Lower bounds from smaller clusters, for charges (−1, +6, −2, −3) of masses (10, 2, 1, 1) in a plane

Four point charges move in a continuous plane, with H = Σ pᵢ²/2mᵢ + Σᵢ<ⱼ qᵢqⱼ/rᵢⱼ and ħ = 1. Particles 1 to 4 have charges −1, +6, −2, −3 and masses 10, 2, 1, 1. E is the bottom of the spectrum, at zero total momentum. Labels such as 12 name groups of particles. Bound E by splitting H.

Bounds are rounded outwards (lower ones down, upper ones up). Gaps, and percentages of them, come from the printed numbers.

If H is split into pieces, E is at least the sum of their ground energies. An attraction −g/r with kinetic energy νk²/2, where the momentum k is conjugate to the separation, has the ground energy −2g²/ν. An isolated pair has ν = 1/mᵢ + 1/mⱼ:
attracting pairs | g | ν | energy alone
12 | 6 | 0.6 | −120
23 | 12 | 1.5 | −192
24 | 18 | 1.5 | −432

Drop the repulsions (13, 14, 34) and divide each particle's kinetic energy equally among its attractions. Rounded down, the pairs get ν₁₂ = 4/15; ν₂₃ = ν₂₄ = 7/6, so E ≥ −2[36/(4/15) + 144/(7/6) + 324/(7/6)] ≥ −1072.3. Better, particle 2 gives 0.6 to 12 and 0.4 to 24. Then ν₁₂ = 0.4; ν₂₃ = 1; ν₂₄ = 1.2, and E ≥ −2[36/0.4 + 144/1 + 324/1.2] = −1008.0.

At zero total momentum p₁ can be eliminated, and any combination Σcₙpₙ with cⱼ − cᵢ = 1 (and c₁ = 0) is conjugate to the separation of i and j. A semidefinite program picks
k₁₂ = p₂ + 0.62p₃ + 0.74p₄, ν₁₂ = 0.467
k₂₃ = −0.18p₂ + 0.82p₃ − 0.07p₄, ν₂₃ = 1.359
k₂₄ = −0.24p₂ − 0.03p₃ + 0.76p₄, ν₂₄ = 1.445
To three decimals, Σνk² is 0.594p₂² + 1.095p₃² + 1.097p₄² + 0.199p₂·p₃ + 0.198p₂·p₄ + 0.207p₃·p₄, and twice the kinetic energy is 0.6p₂² + 1.1p₃² + 1.1p₄² + 0.2p₂·p₃ + 0.2p₂·p₄ + 0.2p₃·p₄. Unrounded, the latter minus the former is positive semidefinite. So E ≥ −2[36/0.467 + 144/1.359 + 324/1.445] ≥ −814.6.

A triple can also keep part of a repulsion. Each takes a positive part of the kinetic form, which fixes its three ν (rounded here, with their shares of the isolated values; the rest of each is spent in triples that lack that pair). Its energy is at least inf (hφ)/φ for its Hamiltonian h and any φ > 0 (Barta). Here log φ is a polynomial of 255 terms in compactified distances, and Bernstein expansions verify the infimum. With optimized shares:
123: potential −2.16/r₁₂ − 3.6/r₂₃ + 2/r₁₃, with ν₁₂ = 0.2190 (37%), ν₂₃ = 0.5068 (34%), ν₁₃ = 0.2431 (22%). Its pair 23 alone would have −51.14, and the triple is above −64.65.
124: potential −3.84/r₁₂ − 8.28/r₂₄ + 3/r₁₄, with ν₁₂ = 0.3387 (56%), ν₂₄ = 0.6943 (46%), ν₁₄ = 0.4141 (38%). Its pair 24 alone would have −197.5, and the triple is above −221.50.
234: potential −8.4/r₂₃ − 9.72/r₂₄ + 6/r₃₄, with ν₂₃ = 0.9611 (64%), ν₂₄ = 0.8025 (54%), ν₃₄ = 1.0595 (53%). Its pair 24 alone would have −235.5, and the triple is above −268.20.
So E ≥ −64.65 − 221.50 − 268.20 ≥ −554.4.

From above, 200 correlated Gaussians give E ≤ −541.2, in ball arithmetic. Relative to that energy:
pieces | E ≥ | gap | seconds
pairs, equal shares | −1072.3 | 98% | –
pairs, tuned shares | −1008.0 | 86% | –
pairs, mixed momenta | −814.6 | 51% | 0.02
triples | −554.4 | 2.4% | 120
Thus −554.4 ≤ E ≤ −541.2, from the row for triples. Triples close 95% of the gap that pairs leave.

The rest is uncertified. The triples' own trial energies add up to −549.6, so up to about 36% of their gap comes from bounding them, and the rest from the splitting. With the repulsions dropped, the best triples would give about −800. In the Gaussian state the repulsion is 31.0 (13), 69.0 (14) and 94.8 (34), or 71% of the pairs' gap of 273.4. Each triple's mean in that state exceeds its bound. The last column is the loss, relative to |E|, of the best splitting without that triple and its copies.
triple | mean | excess, over all copies | loss without it
123 | −61.49 | 3.16 | 6.4%
124 | −216.46 | 5.04 | 15%
234 | −263.34 | 4.86 | 21%

The relaxations' optimal ⟨1/r⟩, beside the Gaussian state's:
pairs | coupling | pairs' optimum | triples' optimum | Gaussians
12 | −6 | 51.4 | 35 | 34.3
13 | +2 | dropped | 15 | 15.5
14 | +3 | dropped | 22 | 23.0
23 | −12 | 35.3 | 23 | 21.9
24 | −18 | 49.8 | 45 | 44.9
34 | +6 | dropped | 15 | 15.8